Weighted cluster bounds for the Hubbard model on the Lieb lattice at n = 1

Spin-½ electrons move on an infinite two-dimensional lattice with sites A, B and C in each cell. Each cell's bonds, with the far end's cell offset in brackets, are A–B, A–C, B–A(1,0), C–A(0,1). Coordination numbers are 4 for A, and 2 for B and C.

  H = −Σ_bonds t T_ij + Σ_sites (U/2) q_i²,

with T_ij = Σ_σ (c†_iσ c_jσ + h.c.) and q_i = n_i − 1. Here t = 1 and U = 6. There is n = 1 electron per site, and e is the ground-state energy per site. How well do clusters of 2 to 8 sites, and stars, bound e from below?

Bounds are rounded outwards (lower ones down, upper ones up), and levels are rounded down unless marked “about”. Unless stated otherwise, gaps and percentages come from the printed numbers.

Single bonds. Sharing each site's terms equally among its bonds writes H as a sum of two-site operators h.
  4 per cell (1 = A, 2 = B): h = −T_12 + 0.75 q_1² + 1.5 q_2². Its covalent and even ionic singlets form [[0, −2], [−2, 2.25]]. With N = 0 to 4 electrons the lowest levels are 2.25, 1.125 − 0.125√73 ≥ 0.0569, 1.125 − 0.125√337 ≥ −1.1697, 1.125 − 0.125√73 ≥ 0.0569 and 2.25.
The minima add, so e ≥ 4 × (−1.1697)/3 = −1.5596.

Stars. Give each site its own terms and half of each of its bonds. Its neighbours then enter through a single orbital 2, with hopping ½√(Σt²).
  A: Σt² = 4 × 1², so h = −T_12 + 3 q_1², with lowest levels 3, 1.5 − 0.5√13 ≥ −0.3028, −1, 1.5 − 0.5√13 ≥ −0.3028 and 3 for N = 0 to 4.
  B and C: Σt² = 2 × 1², so h = −√0.5 T_12 + 3 q_1², with lowest levels 3, 1.5 − 0.5√11 ≥ −0.1584, 1.5 − 0.5√17 ≥ −0.5616, 1.5 − 0.5√11 ≥ −0.1584 and 3 for N = 0 to 4.
So e ≥ [−1.0000 + 2 × (−0.5616)]/3 ≥ −0.7078.

Upper bounds come from trial states. Uncorrelated sites, filled at random so as to minimize just the on-site terms, have energy 0. A Hartree–Fock state (local spins up to 0.45, a net spin of 0.17 per site) gives e ≤ −0.4204. Separate strips holding 15/16 of the bonds, in matrix-product states of bond dimension 120, give e ≤ −0.4518. A gap is the distance from a lower bound to −0.4518, relative to the energy 0.4518 gained over the uncorrelated sites.

Anderson's clusters. Averaging a ground state over the lattice's symmetries keeps its energy and gives equivalent terms equal means. The equivalent sites are B ~ C. So if a cluster operator h has the same total coefficient, for each type of term, as one cell of H, then 3e = ⟨h⟩, which is at least the lowest level λ of h over all sectors of particle number and Sᶻ. Particle–hole symmetry makes a chemical potential unnecessary. A cluster's means refer to the lowest state of h, or to a mixture if there are several. The table gives the lower bound on e when each total is shared equally, and when the shares are optimized. Sites are named by position, so B10 is site B of cell (1,0).
row | sites | shape | bonds | largest sector | equal weights | optimized | gap | seconds
(a) | A00 B00 C00 | path | 2 | 9 | −0.9903 | −0.9903 | 119% | <0.1
(b) | A00 B00 A10 | path | 2 | 9 | −0.9069 | −0.9069 | 101% | <0.1
(c) | B01 C10 A11 B11 | star | 3 | 36 | −0.7678 | −0.7678 | 70% | <0.1
(d) | A00 B00 C00 A01 | path | 3 | 36 | −0.9748 | −0.8377 | 85% | <0.1
(e) | B01 C10 A11 B11 C11 | star | 4 | 100 | −0.6407 | −0.6407 | 42% | <0.1
(f) | A01 B01 C10 A11 B11 C11 | tree | 5 | 400 | −0.7567 | −0.5856 | 30% | 0.4
(g) | B00 B01 A10 B10 C10 A11 B11 | tree | 6 | 1225 | −0.7165 | −0.6455 | 43% | 1
(h) | A01 B01 A10 C10 A11 B11 C11 | tree | 6 | 1225 | −0.7968 | −0.5638 | 25% | 1
(i) | A00 B00 C00 A01 B01 A10 C10 A11 | 8-ring | 8 | 4900 | −0.7112 | −0.7112 | 57% | 2
(j) | A01 B01 A10 C10 A11 B11 C11 A12 | tree | 7 | 4900 | −0.8068 | −0.5504 | 22% | 17
With equal weights (d), (f), (g), (h), (i) and (j) each lose to some smaller cluster. Optimized, (f) with 6 sites beats every equal-weight row. At equal size, optimized (j) beats (i) despite having fewer bonds.

Number the sites as listed, from 1. Row (d) has bonds 12 13 34. Its optimized weights round to
  h = −0.94 T_12 − 2 T_13 − 1.06 T_34 + 3.14 q_1² − 0.14 q_4² + 0.89 q_2² + 5.11 q_3².
With 0, 1, 2, … electrons the lowest levels are about 9.00, 2.48, −1.40, −2.30, −2.513, −2.30, −1.40, 2.48, 9.00. The proved minimum gives e ≥ −2.5130/3 ≥ −0.8377.

Row (f) has bonds 12 24 34 45 46. Its optimized weights round to
  h = −0.46 T_12 − 1.3 T_24 − 2.24(T_34 + T_45 + T_46)/3 − 0.13 q_1² + 3.13 q_4² + 4.08 q_2² + 1.92(q_3² + q_5² + q_6²)/3.
The levels are about 9.00, 3.85, 0.34, −0.69, −1.23, −1.757, −1.756, −1.757, −1.23, −0.69, 0.34, 3.85, 9.00. The proved minimum gives e ≥ −1.7572/3 ≥ −0.5858. A separate certificate, not shown, has less rounded coefficients, and its own minimum over all particle numbers gives −0.5856.

Row (h) has bonds 12 25 34 45 56 57. In its certificate, h is the sum over rows of the coefficient times the average of the operators.
operators | equal share | mean at equal shares (uncertified) | optimized coefficient, rounded
T_ij, total −4:
  T_12, T_34 | 1/3 | 1.39 | −0.57
  T_25, T_45 | 1/3 | 0.62 | −2.06
  T_56, T_57 | 1/3 | 0.95 | −1.37
q_i² on A, total 3:
  q_1², q_3² | 2/3 | 0.17 | −0.13
  q_5² | 1/3 | 0.28 | 3.13
q_i² on B and C, total 6:
  q_2², q_4² | 1/2 | 0.20 | 5.03
  q_6², q_7² | 1/2 | 0.11 | 0.97
The levels are about 9.00, 4.54, 1.33, −0.61, −1.25, −1.667, −1.691, −1.691, −1.691, −1.667, −1.25, −0.61, 1.33, 4.54, 9.00. The proved minimum gives e ≥ −1.6915/3 ≥ −0.5639. A separate certificate with less rounded coefficients gives −0.5638. Equal weights let ⟨T_12⟩ exceed ⟨T_25⟩ by 0.77, and the optimum brings both to about 0.76.

Reweighting (h) gains 0.2330, or 68% of its gap at equal weights. By the unrounded bounds of separate runs, reweighting only q_i² gives 36% of that gain and only T_ij gives 30%.

The gap 0.1120 of (h) splits among the terms of H by the difference of their uncertified means:
term | coefficient per site | mean in the bound | in the best trial state | part of the gap
T_ij | −4/3 | 0.7631 | 0.6068 | 0.208
q_i² on A | 1 | 0.2227 | 0.1685 | −0.054
q_i² on B and C | 2 | 0.1156 | 0.0944 | −0.042

Result: −0.5504 ≤ e ≤ −0.4518, a gap of 22%. The lower bound comes from row (j), by a separate certificate that is not shown. The best mean-field energy found, −0.4204, is too high by 0.0314 to 0.1300.